³²Al in the d5/2–s1/2–d3/2 shell model with a Gaussian force

³²Al is modelled as five protons and eleven neutrons outside an inert ¹⁶O core, in the finite basis of the orbits 0d5/2, 1s1/2 and 0d3/2 at ε = 0, 0.9 and 5.1 MeV. They interact only through the force v exp(−r₁₂²/(0.8 b)²), for oscillator orbitals of length b, with v = −40, −40, 0 and 0 MeV in triplet-even, singlet-even, triplet-odd and singlet-odd states. Bound the ground-state energy E, the lowest of 1,290 levels.

After allowing for any numerical error, bounds are rounded outwards (lower ones down, upper ones up). Gaps come from the printed numbers, and each set of other percentages is rounded to sum to 100%, counting any unlisted rest.

Diagonal elements of the interaction V, in MeV:
d5/2–d5/2, J = 0…5: −2.34, −1.33, −0.71, −0.96, −0.37, −1.87
d5/2–s1/2, J = 2, 3: −0.69, −1.74 (T = 0) and −1.04, 0 (T = 1)
d5/2–d3/2, J = 1…4: −2.91, −1.48, −0.83, −1.87 (T = 0) and 0, −0.36, 0, −1.49 (T = 1)
s1/2–s1/2, J = 0, 1: −2.06, −2.06
s1/2–d3/2, J = 1, 2: −1.74, −1.04 (T = 0) and 0, −0.69 (T = 1)
d3/2–d3/2, J = 0…3: −1.56, −1.14, −0.41, −1.56
Between J = 0 pairs in d5/2, s1/2, d3/2, V ≈ [−2.34, −0.76, −1.91; −0.76, −2.06, −0.62; −1.91, −0.62, −1.56].

Average over all determinants of protons (d5/2)⁵, neutrons (d5/2)⁶ (s1/2)² (d3/2)³. Pair counts times means of the unrounded V, isospin 0 then 1, are 17.5·(−1.48595) + 37.5·(−0.61648) for d5/2–d5/2, 5·(−1.30181) + 17·(−0.43394) for d5/2–s1/2, 7.5·(−1.61335) + 25.5·(−0.63399) for d5/2–d3/2, 1·(−2.05803) for s1/2–s1/2, 6·(−0.43394) for s1/2–d3/2 and 3·(−0.60480) for d3/2–d3/2. With Σε = 17.1, this centroid gives E ≤ −80.65.

H is the sum over 120 pairs of V + (ε₁ + ε₂)/15, whose lowest eigenvalues, with their (J, T), are at least −4.091 (0, 1), −4.078 (1, 0), −2.490 (3, 0), −2.368 (2, 1), −2.288 (2, 0) and −2.156 (1, 0). So E ≥ 120·(−4.091) ≥ −490.92. By Yang's bound one pair state holds at most 16·10/(2·24) = 10/3 pairs, so filling the multiplets gives E ≥ 10·(−4.091) + 10·(−4.078) + (70/3)·(−2.490) + 50·(−2.368) + (50/3)·(−2.288) + 10·(−2.156) ≥ −317.89.

Minimizing ⟨H⟩ over two-body density matrices that obey necessary conditions gives a lower bound. Coupled to good angular momentum, the matrix has 63 entries, with ⟨T²⟩ ≥ 12. D, Q and G require ⟨O†O⟩ ≥ 0 for O = aa, a†a† and a†a, and T1 and T2 require ⟨O†O + OO†⟩ ≥ 0 for a†a†a† and a†a†a, in blocks labelled by the rank and isospin of O. Where a row's optimum clearly violates a block not yet imposed, one is named. The last row gives up isospin averaging, to fix exactly Z = 5 valence protons.
conditions | blocks, largest size | E ≥ | gap | violated eigenvalue | time
D | 10, 5 | −490.90 | 18548% | G(1, 0): −10 | 30 ms
DQ | 20, 5 | −172.12 | 4058% | G(1, 0): −3.0 | 50 ms
DG | 22, 8 | −97.72 | 676% | Q(3, 0): −0.25 | 80 ms
DQG | 32, 8 | −90.01 | 325% | T2(5/2, 1/2): −0.14 | 90 ms
+T1 | 45, 22 | −89.48 | 301% | T2(3/2, 1/2): −0.10 | 0.2 s
+T2 | 60, 66 | −87.45 | 209% | – | 1 s
+sharp Z | 64, 130 | −84.44 | 72% | – | 23 s
From above, Hartree–Fock (0.2 s) gives −81.68 and diagonalization (1,290 states, 0.3 s) gives −82.85. So −84.44 ≤ E ≤ −82.85 MeV, with the lower bound from the +sharp Z row, whose own certificate isn't printed. Gaps to that upper bound are shares of 2.20 MeV, the trial state's gain below the centroid.

In the trial state, the DQG certificate's squares make up its gap of 7.16 MeV (G 51%, Q 47%, D 2%). Of its 12 G blocks, these matter most. Listed, from unrounded values, are the lowest eigenvalue at the DQ optimum, the MeV lost if the block is dropped, its squares' value in the trial state, and the main transitions in its leading square.
block | eigenvalue | loss | value | transitions
(1, 0) | −3.00 | 13 | 2.15 | 51% d3/2→d5/2, 23% d5/2→d5/2, 13% s1/2→s1/2
(2, 0) | −2.11 | 3.4 | 0.79 | 58% d3/2→d5/2, 11% d3/2→s1/2, 9% d3/2→d3/2
(3, 0) | −3.00 | 1.9 | 0.68 | 74% d3/2→d5/2, 12% d3/2→d3/2, 6% d5/2→d3/2

The orbits' occupations (uncertified), and the number of pairs in the fullest J = 0 isotriplet, with I the total spin:
optimum | d5/2 | s1/2 | d3/2 | pairs | ⟨I²⟩
DQ | 8.98 | 3.02 | 4.00 | 28.77 | −252.9
DQG | 9.68 | 2.51 | 3.81 | 2.95 | 0.5
+T1 | 9.66 | 2.58 | 3.76 | 2.89 | 0.2
+T2 | 9.93 | 2.75 | 3.32 | 2.90 | 0.7
Hartree–Fock | 10.75 | 2.21 | 3.04 | 2.39 | 21.1
diagonalization | 10.25 | 2.57 | 3.19 | 2.38 | 2.0

With ⟨H⟩ ≤ −82.85 added, the last rung proves that the lowest state has, on average, 8.63 to 10.86 nucleons in d5/2, 1.81 to 3.95 in s1/2 and 2.99 to 3.98 in d3/2. So d5/2 holds at least 0.14 fewer than the 11 of simple filling.